Closed-form bounds for a C₂₄H₁₆ non-Kekulé diradical with five hexagons in the Hubbard model

The molecule is C₂₄H₁₆, with the SMILES [CH2]c1ccc2c(c1)[CH]c1cccc3c(-c4ccccc4)ccc-2c13. Its 24 carbons, numbered in that order, have one π orbital each, and the 28 bonds are 1–2–…–7, 8–9–…–20, 21–22–23–24, 2–7, 5–23, 6–8, 9–24, 13–24, 14–21 and 15–20. The Hamiltonian is H = −t Σ hᵢⱼ + U Σ nᵢ↑nᵢ↓, where hᵢⱼ = Σσ (c†ᵢσ cⱼσ + h.c.) hops along a bond. Here t = 1 and U = 2, so energies are in units of t.

We bracket E₀, the lowest energy of this finite lattice model with 24 π electrons, from the bond graph and its spectrum. Working figures are rounded, while bounds come from interval arithmetic.

Bounds are rounded outwards (lower ones down, upper ones up), and working figures to the nearest. Gaps and percentages come from the printed bounds, and a percentage after “at least” is rounded down.

The graph is bipartite, with the 13 atoms 1, 3, 5, 7, 8, 10, 12, 14, 16, 18, 20, 22 and 24 on one sublattice and 11 on the other, so by Lieb's theorem the ground state has spin 1. Its adjacency matrix A has two zero eigenvalues, and the others are ±x, where y = x² solves y¹¹ − 28y¹⁰ + 337y⁹ − … − 1174 = 0. So x = 2.5580, 2.2424, 2.0365, 1.7534, 1.6426, 1.3218, 1.1432, 1 (three times) and 0.6739. Dropping the repulsion gives E₀ ≥ −2Σx ≥ −32.744.

At half filling the repulsion equals Σ(nᵢ − 1)². Give each atom all of its repulsion and half of each hop. Its d neighbours act as one orbital with hopping √d/2, so that star's lowest energy is 0.5 − √(0.25 + d). With one of degree 1, 14 of degree 2 and nine of degree 3, E₀ ≥ −0.6181 − 14×1.0000 − 9×1.3028 = −26.3433.

Langer and Mattis's bound splits H − 12 by spin, into two copies of Tσ + 0.5Σsᵢ(nᵢσ − ½), where Tσ is one spin's hopping and sᵢ = 2nᵢ,−σ − 1 = ±1 is conserved. With s the diagonal matrix of those signs, each is at least −½tr√(A² + 0.25 − 0.5(As + sA)). Changing sign on one sublattice reverses only the last term, so by concavity it can be dropped:
E₀ ≥ 12 − tr√(A² + 0.25) ≈ 12 − 2(2.6064 + 2.2975 + 2.0970 + 1.8233 + 1.7170 + 1.4132 + 1.2478 + 3×1.1180 + 0.8391) − 2×0.5 = −23.7906, and the certified bound is E₀ ≥ −23.791.

Counting closed walks avoids the eigenvalues. From tr A² = 56, Jensen's inequality gives E₀ ≥ 12 − 24√(7/3 + 0.25) ≥ −26.575. The graph has 28 bonds, 41 two-bond paths, 60 three-bond paths, nine three-armed stars and five 6-cycles, so tr A⁴ = 2×28 + 4×41 = 220 and tr A⁶ = 2×28 + 12×41 + 6×60 + 12×9 + 12×5 = 1076. The Gauss rule with these moments of y = x² has nodes at the roots of 134y² − 844y + 741, 1.0545 and 5.2440, with weights 16.6741 and 7.3259. It can only overestimate √(y + 0.25), whose fourth derivative is negative, so E₀ ≥ −24.216, which recovers 85% of the 2.784 that Jensen lost.

For upper bounds, let the two spins fill the negative levels of −A with opposite staggered potentials ±Δ. At Δ = 0.3, with ω = √(x² + Δ²), each eigenvalue ±x contributes −x²/ω to the hopping energy and Δ/ω to the total staggered moment.

x | eigenvalues | ω | x²/ω | Δ/ω
2.5580 | 2 | 2.576 | 2.540 | 0.116
2.2424 | 2 | 2.262 | 2.223 | 0.133
2.0365 | 2 | 2.058 | 2.015 | 0.146
1.7534 | 2 | 1.779 | 1.728 | 0.169
1.6426 | 2 | 1.670 | 1.616 | 0.180
1.3218 | 2 | 1.355 | 1.289 | 0.221
1.1432 | 2 | 1.182 | 1.106 | 0.254
1.0000 | 6 | 1.044 | 0.958 | 0.287
0.6739 | 2 | 0.738 | 0.615 | 0.407
0.0000 | 2 | 0.300 | 0.000 | 1.000

The hopping energy is −32.012, and the moment per atom is m = 0.2906. Each atom's double occupancy is (1 − mᵢ²)/4, and uneven moments only lower the total, so this spin-density wave's repulsion is at most 12(1 − m²) ≈ 10.987, and E₀ ≤ −21.025. A self-consistent unrestricted determinant reaches −21.189, with |n↑ − n↓| = 0.74 (1), 0.44 (8), 0.42 (7), 0.31 (3, 10), 0.30 (12), 0.25 (22), 0.24 (4, 5), 0.22 (2, 14), 0.19 (11), 0.18 (6), 0.17 (21), 0.16 (9), 0.15 (23), 0.13 (13, 24), 0.10 (16, 18, 20) and 0.07 (15, 17, 19) on the atoms in brackets.

A product of singlets puts the six-electron ground state on the hexagons {2, 3, 4, 5, 6, 7}, {9, 10, 11, 12, 13, 24} and {15, 16, 17, 18, 19, 20} (at most −5.4094 each) and the two-electron one on 14–21 and 22–23 (1 − √5 = −1.2361 each), and leaves one electron on each of atoms 1 and 8. The other eight bonds average to zero, so E₀ ≤ −18.700.

With the unrestricted determinant, −23.791 ≤ E₀ ≤ −21.189, a gap of 12% of that state's binding energy from separate atoms. A matrix-product state of bond dimension 200 reaches −22.531, so at least 51% of that gap is on the upper side. Redoing the closed-form constructions at other U gives:

U | E₀ ≥ | ≤ spin-density wave | ≤ product of singlets | gap to the best of these
0.5 | −30.129 | −29.764 | −25.356 | 1.2%
1 | −27.776 | −26.807 | −22.926 | 3.6%
4 | −18.075 | −12.825 | −12.662 | 41%
8 | −11.748 | −6.833 | −7.088 | 66%
16 | −6.625 | −3.478 | −3.673 | 80%